Certified correlations of the spin-1 Heisenberg two-leg ladder

Each cell n ∈ ℤ has spins aₙ and bₙ of length 1 (ħ = 1), and

H = Σₙ [−aₙ·aₙ₊₁ − bₙ·bₙ₊₁ + 2 aₙ·bₙ].

Bound the mean of O = aₙ·aₙ₊₁, averaged over n, in every ground state, and then other correlations.

Bounds are rounded outwards (lower ones down, upper ones up). Widths come from the printed bounds.

The spectrum of O runs from −2 to 1. A matrix-product state of bond dimension χ = 48 has energy at most U = −4.9365 per cell. A ground state of H is a trial state for H + tΣₙO, so if that operator's energy is at least L(t), then t⟨O⟩ ≥ L(t) − U.

For t = 1, that operator is the sum of the translates of

K = −b₁·b₂ + a₁·b₁ + a₂·b₂.

For total spin 0, with a₁ + b₁ of length 0, 1 or 2, the matrix is [[−4, 2√3/3, 0], [2√3/3, −3/2, √15/6], [0, √15/6, 7/2]]. The lowest sectors of K begin at −4.459 for total spin 0, −3.791 for 1 and −2.687 for 2. The lowest is a root of λ³ + 2λ² − 15λ − 18. So ⟨O⟩ ≥ (−4.459 + 4.9365)/1 ≥ 0.477.

Averaged over translations, any state's density matrix on the consecutive sites a₁, b₁, a₂, b₂, a₃, b₃, a₄ (written a₁…a₄) has equal marginals on its first and last five spins. Minimizing the energy over all such matrices, at round values of t picked with hindsight from the optimization below, gives:

t | L(t) | ⟨O⟩
−5 | −9.696 | ≤ 0.952
−2 | −6.811 | ≤ 0.938
−1 | −5.888 | ≤ 0.952
0.5 | −4.631 | ≥ 0.611
1 | −4.303 | ≥ 0.633
2 | −4.001 | ≥ 0.467

With t optimized for each side, and shown rounded, the interval closes as follows. Each row rests on separate certificates, which are not printed. At infinite t, H drops out, which leaves a bound on O alone, such as an end of its spectrum. Widths are fractions of the operator's spectral range.

best cluster tried of each length, by L(0) | L(0) | best t (lower, upper) | ⟨O⟩ | width | time
a₁…b₂ | −5.292 | 1.4628, −∞ | 0.531 to 1 | 16% | 0.06 s
a₁…a₃ | −5.095 | 1.05, −4.4 | 0.599 to 0.978 | 13% | 0.1 s
a₁…b₃ | −5.095 | 1.05, −4.4 | 0.599 to 0.978 | 13% | 0.2 s
a₁…a₄ | −5.021 | 0.808, −1.9 | 0.640 to 0.938 | 9.9% | 1 s

Without any U, a₁…a₄ allows −1.501 to 1; with U = −3.99999 (χ = 1), −0.001 to 1; with U = −4.673 (χ = 2), 0.400 to 0.995; with U = −4.887 (χ = 4), 0.584 to 0.958.

The same method bounds other means. The last two columns, from the density matrix that gives L(0) and from the trial state, are uncertified.

operator | spectral range | proved on a₁…a₄ | width | at L(0) | trial state
aₙ·aₙ₊₁ | 3 | 0.640 to 0.938 | 9.9% | 0.820 | 0.763
aₙ·bₙ | 3 | −1.828 to −1.531 | 9.9% | −1.690 | −1.705
(aₙ·bₙ)² | 3 | 2.734 to 3.501 | 26% | 3.128 | 3.170
bₙ·aₙ₊₁ | 3 | −1.176 to −0.692 | 16% | −0.945 | −0.874
(bₙ·aₙ₊₁)² | 3 | 1.704 to 2.214 | 17% | 1.948 | 1.888
bₙ·aₙ₊₂ | 3 | −1.093 to −0.424 | 22% | −0.801 | −0.576
aₙ·aₙ₊₂ | 3 | 0.422 to 0.926 | 17% | 0.743 | 0.552
bₙ·aₙ₊₃ | 3 | −1.176 to −0.262 | 30% | −0.945 | −0.418

These averages over n have consequences. The spins aₙ and bₙ are entangled for at least some n, as −1.531 < −1, the limit for separable states.